Weighted clusters for the spin-1/2 XXZ model on the maple-leaf lattice with centred hexagons, J = (−1, −0.6, −0.5, −0.6), Δ = −2

Spins 1/2 sit on the infinite maple-leaf lattice with centred hexagons. Its 2D cell has seven sites (A1 to A6, B), and A5(0,−1) is A5 shifted by (0,−1) cells. Each cell's 21 bonds form four symmetry classes:
class 1, J₁ = −1: A1–A3, A1–A4, A2–A5(0,−1), A2–A6(0,−1), A3–A4, A5–A6 (making triangles)
class 2, J₂ = −0.6: A1–A2, A3–A6, A4–A5(1,0) (making dimers)
class 3, J₃ = −0.5: A1–A5(1,0), A1–A6(0,−1), A2–A3, A2–A4(−1,−1), A3–A5, A4–A6 (making hexagons)
class 4, J₄ = −0.6: A1–B(1,0), A2–B, A3–B, A4–B(1,1), A5–B, A6–B(1,1) (spokes, making six-arm stars)
H = Σ J (SˣᵢSˣⱼ + SʸᵢSʸⱼ + Δ SᶻᵢSᶻⱼ) counts each bond once, with Δ = −2 and ħ = 1. Bound the ground-state energy per site, e.

Bounds are rounded outwards (lower ones down, upper ones up). Unless stated otherwise, gaps and percentages come from the printed numbers.

Let t₁, t₂, t₃, t₄ be the means of ⟨SˣSˣ + SʸSʸ⟩ over each class and z₁, z₂, z₃, z₄ those of ⟨SᶻSᶻ⟩ over each class. Then e = −(6/7)t₁ − (9/35)t₂ − (3/7)t₃ − (18/35)t₄ + (12/7)z₁ + (18/35)z₂ + (6/7)z₃ + (36/35)z₄. One bond splits by its total Sᶻ, with levels −1, 0, 0.5 in class 1; −0.6, 0, 0.3 in classes 2 and 4; −0.5, 0, 0.25 in class 3. Term by term, e ≥ −(6/7) × 1 − (9/7) × 0.6 − (6/7) × 0.5 > −2.0572.

Any state bounds e from above. These repeat a unit along the given cell vectors, perhaps with commuting or disjoint gates on top, so that interval arithmetic can evaluate them on the infinite lattice.
optimized unit | repeated by | e ≤
seven unentangled spins | (1,0) (0,1) | −0.5142
seven spins with 21 commuting gates exp(−iθSᶻSᶻ), one a bond, in local axes | (1,0) (0,1) | −0.7060
one 14-site cluster | (1,2) (1,0) | −0.6810
one 14-site cluster joined by three 4-site gates | (1,2) (1,0) | −0.7115

For Anderson's cluster bound, spread one cell's total couplings, −6 for t₁, −1.8 for t₂, −3 for t₃, −3.6 for t₄, 12 for z₁, 3.6 for z₂, 6 for z₃ and 7.2 for z₄, over the matching terms in a cluster, to make an operator W. Averaged over its symmetry copies, ⟨W⟩ = 7e in the ground state, so e ≥ λ/7 for its lowest eigenvalue λ. The weights can be tuned, and other terms added with weights that cancel over equivalent places, since neither changes that average. These are six of 50 clusters tried with tuned weights, each the best trade-off of bound and simplicity in its size range, except V, picked as a weaker contrast:
I, A1 with five of its six neighbours: A1, A5(1,0), B(1,0), A4, A3, A2
II, A1 with its six neighbours and one further site: A1, A5(1,0), B(1,0), A4, A6(0,−1), A2, A3, A4(0,−1)
III, a class-2 bond with its eight neighbours: A1, A2, A3, A6(0,−1), B, B(1,0), A4, A5(0,−1), A5(1,0), A4(−1,−1)
IV, A1 with its six neighbours and five further sites: A1, A5(1,0), B(1,0), A4, A6(0,−1), A2, A3, A3(1,0), A2(1,1), A6(1,0), A4(0,−1), A2(1,0)
V, a class-1 triangle with its nine neighbours: A1, A3, A4, A2, A6, A5(1,0), A5, A6(0,−1), A2(1,1), B, B(1,0), B(1,1)
VI, a class-2 bond with its eight neighbours and four further sites: A1, A2, A3, A6(0,−1), B, B(1,0), A4, A5(0,−1), A5(1,0), A4(−1,−1), A5, A4(0,−1), A6, A3(0,−1)

The table has certified lower bounds on e, with the number of free weights in brackets. The gap is from a row's best bound to the best trial state's energy, relative to that energy's magnitude, 0.7115.
cluster | sites | bonds by class | equal weights | tuned weights | added pair terms | added four-site terms | gap | seconds
I | 6 | 3+2+2+2 | −0.9734 | −0.8379 (10) | −0.8371 (14) | −0.8347 (24) | 17% | 0.1
II | 8 | 4+2+4+4 | −0.9096 | −0.7979 (20) | −0.7944 (28) | not run | 12% | 0.4
III | 10 | 6+3+4+6 | −0.8550 | −0.7874 (12) | −0.7826 (18) | not run | 10% | 0.7
IV | 12 | 7+3+8+6 | −0.8557 | −0.7718 (40) | −0.7671 (92) | not run | 7.8% | 23
V | 12 | 6+3+6+9 | −0.8738 | −0.7795 (8) | −0.7765 (12) | not run | 9.1% | 2
VI | 14 | 8+5+8+8 | −0.8623 | −0.7698 (22) | −0.7623 (46) | not run | 7.1% | 26
On VI, tuned weights close 61% of the gap from −0.8623 and added pair terms 5.0%.

Number the sites of V from 1 to 12. Each row's terms share its weight evenly.
for | terms | equal weight | mean in a ground state of that W | tuned weight
t₁ | 1–2, 1–3, 2–3 | −3 | 0.289 | −6.1
t₁ | 4–8, 5–7, 6–9 | −3 | 0.380 | 0.1
t₂ | 1–4, 2–5, 3–6 | −1.8 | 0.204 | −1.8
t₃ | 1–6, 2–4, 3–5 | −1.5 | 0.182 | 0.3
t₃ | 1–8, 2–7, 3–9 | −1.5 | 0.183 | −3.3
t₄ | 1–11, 2–10, 3–12 | −1.2 | 0.258 | −4.8
t₄ | 4–10, 5–12, 6–11 | −1.2 | 0.210 | 0.4
t₄ | 7–10, 8–11, 9–12 | −1.2 | 0.256 | 0.8
z₁ | 1–2, 1–3, 2–3 | 6 | −0.071 | 11.9
z₁ | 4–8, 5–7, 6–9 | 6 | −0.178 | 0.1
z₂ | 1–4, 2–5, 3–6 | 3.6 | −0.040 | 3.6
z₃ | 1–6, 2–4, 3–5 | 3 | −0.029 | 5.5
z₃ | 1–8, 2–7, 3–9 | 3 | −0.002 | 0.5
z₄ | 1–11, 2–10, 3–12 | 2.4 | −0.063 | 3.2
z₄ | 4–10, 5–12, 6–11 | 2.4 | −0.074 | 2.3
z₄ | 7–10, 8–11, 9–12 | 2.4 | −0.111 | 1.7
Equal weights let z₁ be −0.178 on 4–8 but −0.071 on the equivalent 1–2. Tuning gives these two terms the weights 0.033 and 4.0, and both means become −0.068 in a mixture of the tuned W's lowest states. For total Sᶻ = 0, 1, 2, 3, 4, W's lowest levels are −5.4563, −5.4356, −5.3108, −4.9214, −3.8900, and no other sector goes below the least of them. With these rounded weights, interval Cholesky factorization proves W ≥ −5.4564, so e ≥ −0.7795.

That optimum still tells apart operators that the lattice makes equivalent. Added terms equalize the sets (a), (b) and (c) in turn, each the best of up to four tried, using three of the four further free weights.
set | added terms | mean just before its turn | weight
(a) | SˣSˣ + SʸSʸ on 1–12, 2–11, 3–10 | 0.190 | −1.5
(a) | SˣSˣ + SʸSʸ on 7–12, 8–10, 9–11 | 0.208 | 1.5
(b) | Sᶻ₁Sᶻ₁₂, Sᶻ₂Sᶻ₁₁, Sᶻ₃Sᶻ₁₀ | 0.001 | −1
(b) | Sᶻ₇Sᶻ₁₂, Sᶻ₈Sᶻ₁₀, Sᶻ₉Sᶻ₁₁ | 0.021 | 1
(c) | SˣSˣ + SʸSʸ on 1–10, 2–12, 3–11 | 0.192 | −0.3
(c) | SˣSˣ + SʸSʸ on 4–11, 5–10, 6–12 | 0.204 | 0.3
The 16 earlier weights are now −5.9, −0.1, −1.8, 0.1, −3.1, −3.6, 0, 0, 11.8, 0.2, 3.6, 5.3, 0.7, 4, 2.3, 0.9. With this rounding, W ≥ −5.4371, so e ≥ −0.7768, a gain of 0.0027. With unrounded weights, the three steps bring 27%, 63% and 10% of the gain. The table's −0.7765 comes from a separate certificate, with all twelve free weights tuned to seven decimals.

The best lower bound is the table's entry for VI with added pair terms, whose certificate isn't printed. So −0.7623 ≤ e ≤ −0.7115, which is 0.1973 to 0.2481 below the unentangled state's −0.5142. Diagonalizing 14 sites with periods (1,2) (1,0) gives an uncertified −0.7548.
uncertified mean | optimum of cluster VI | best trial state | difference × coefficient in e
t₁ | 0.2851 | 0.2899 | −0.0041
t₂ | 0.2357 | 0.2181 | 0.0045
t₃ | 0.2205 | 0.2107 | 0.0042
t₄ | 0.2653 | 0.2370 | 0.0146
z₁ | −0.0678 | −0.0664 | 0.0024
z₂ | −0.0455 | −0.0278 | 0.0091
z₃ | −0.0222 | −0.0233 | −0.0009
z₄ | −0.0658 | −0.0454 | 0.0210
The last column adds up to 0.0508, which is cluster VI's gap.

Retuning cluster IV, without added terms, at other values of Δ gives these bounds, beside some of its uncertified means:
Δ | e ≥ | z₁ | z₂ | z₃ | z₄
−3.5 | −0.9652 | −0.08 | −0.08 | −0.03 | −0.08
−3 | −0.8971 | −0.07 | −0.07 | −0.03 | −0.07
−2.5 | −0.8325 | −0.07 | −0.06 | −0.03 | −0.07
−1.5 | −0.7156 | −0.07 | −0.05 | −0.03 | −0.05
−1 | −0.6641 | −0.06 | −0.04 | −0.03 | −0.04
0 | −0.5769 | −0.05 | −0.03 | −0.03 | −0.03
Used as a trial state at another Δ, the original ground state has energy e + (−(6/7)z₁ − (9/35)z₂ − (3/7)z₃ − (18/35)z₄)(Δ + 2), which can't be below that row's bound. Since e ≤ −0.7115, Δ = 0 gives (6/7)z₁ + (9/35)z₂ + (3/7)z₃ + (18/35)z₄ ≤ (−0.5769 + 0.7115)/(−2) ≤ −0.067 and Δ = −3.5 gives (6/7)z₁ + (9/35)z₂ + (3/7)z₃ + (18/35)z₄ ≥ (−0.9652 + 0.7115)/1.5 ≥ −0.170.